Ground state of a quantum graph with one independent loop and four Dirichlet ends

The wires are AC, CE, DF, FO, GO of length 1; AB, AD, EG, EH, FG, CO, DO of length 2. On each, the Hamiltonian is −d²/dx². At an end marked O, ψ = 0. At the vertices A to H, ψ is continuous and its outgoing slopes add up to zero. Bound the lowest level λ₁.

Bounds are rounded outwards (lower ones down, upper ones up), and the tabulated energies are rounded up. Gaps come from the printed bounds.

The total length is 19, and cutting AB or EH would isolate a part from O, so rearrangement onto an interval with one free end gives λ₁ ≥ π²/1444 ≥ 0.00683.

The torsion function w solves −w″ = 1. Its vertex values, named after the vertices, obey Σ(own − neighbour's)/ℓ = Σℓ/2, summed over a vertex's wires, of lengths ℓ:

4A − B − 2C − D = 5
−A + B = 2
−2A + 5C − 2E = 4
−A + 4D − 2F = 5
−2C + 4E − G − H = 5
−2D + 5F − G = 4
−E − F + 4G = 5
−E + H = 2

So (A, B, C, D, E, F, G, H) = (4452, 5336, 3850, 2562, 4289, 1793, 2073, 5173)/442.

wire | ℓ | w, with x from the first end | maximum | ∫w | ∫w²
AB | 2 | 2226/221 + 2x − x²/2 | 12.072 at B | 22.811 | 260.89
AC | 1 | 2226/221 − 381x/442 − x²/2 | 10.07 at A | 9.475 | 89.93
AD | 2 | 2226/221 − 503x/442 − x²/2 | 10.07 at A | 16.535 | 139.80
CE | 1 | 1925/221 + 330x/221 − x²/2 | 9.704 at E | 9.290 | 86.39
DF | 1 | 1281/221 − 274x/221 − x²/2 | 5.796 at D | 5.010 | 25.35
EG | 2 | 4289/442 − 333x/221 − x²/2 | 9.704 at E | 15.060 | 117.64
EH | 2 | 4289/442 + 2x − x²/2 | 11.70 at H | 22.074 | 244.34
FG | 2 | 1793/442 + 291x/221 − x²/2 | 4.923 at x = 291/221 | 9.413 | 44.42
CO | 2 | 1925/221 − 1483x/442 − x²/2 | 8.710 at C | 9.377 | 56.65
DO | 2 | 1281/221 − 839x/442 − x²/2 | 5.796 at D | 6.463 | 26.53
FO | 1 | 1793/442 − 786x/221 − x²/2 | 4.057 at F | 2.112 | 5.83
GO | 1 | 2073/442 − 926x/221 − x²/2 | 4.690 at G | 2.428 | 7.73

For a positive function, the least value of −w″/w is a lower bound (Barta), so λ₁ ≥ 1/max w ≥ 0.08283. As a trial state, w gives λ₁ ≤ ∫w/∫w² ≈ 130.05/1105.5, at most 0.1177.

A bound on λ₂ comes from the trace of the Green function. Between vertices it is the inverse R of the conductance matrix, and 442R has the lower triangle

A: 580
B: 580 1464
C: 332 332 440
D: 192 192 116 344
E: 250 250 326 98 565
F: 94 94 66 150 71 253
G: 86 86 98 62 159 81 281
H: 250 250 326 98 565 71 159 1449

Setting ψ = 0 at all vertices lowers no level, and reduces Σ1/λₙ by T = Σℓ(Rᵤᵤ + Rᵤᵥ + Rᵥᵥ)/3 = (5248 + 1352 + 2232 + 1331 + 747 + 2010 + 5158 + 1230 + 880 + 688 + 253 + 281)/1326 = 10705/663. It leaves the lowest levels π²/4 and π²/4. So 1/λ₁ ≤ T + 4/π², or λ₁ ≥ 0.06041, and 1/λ₂ ≤ T + 8/π² − 1/0.1177, or λ₂ ≥ 0.118. That barely clears 0.1177.

Grounding one more vertex (ψ = 0 there) gives a lowest level of at most λ₂. The new torsion function peaks at 7.362 for A, 9.642 for B, 11/2 for C, 10.05 for D, 7.779 for E, 243/23 for F, 10.64 for G and 10.05 for H. With C grounded it has A = 7/2, B = 11/2, D = 7/2, E = 13/4, F = 11/4, G = 11/4, H = 21/4 and peaks at B, so Barta gives λ₂ ≥ 0.181.

The energy of w is 130.05/1105.5 ≈ 0.11764, and its variance is 19/1105.5 − 0.11764² ≈ 0.00335. Temple's bound is 0.11764 − 0.00335/(0.181 − 0.11764), so λ₁ ≥ 0.0647, no better than Barta's 0.08283. Each further step solves −v″ = w and replaces w by v. The table gives its energy and variance, and Temple's bound both with λ₂ ≥ 0.181 and with λ₂ ≥ 0.28, which an exact count of levels proves.

step | upper | variance | lower, with 0.181 | with 0.28 | smaller gap/upper | time so far
1 | 0.1177 | 0.00335 | 0.0647 | 0.0970 | 18% | <1 ms
2 | 0.113624 | 7.38×10⁻⁵ | 0.11252 | 0.11318 | 0.39% | 2 ms
3 | 0.113463 | 3.2×10⁻⁶ | 0.113415 | 0.113443 | 0.018% | 3 ms
4 | 0.113455377 | 1.383×10⁻⁷ | 0.11345332 | 0.11345454 | 0.00074% | 5 ms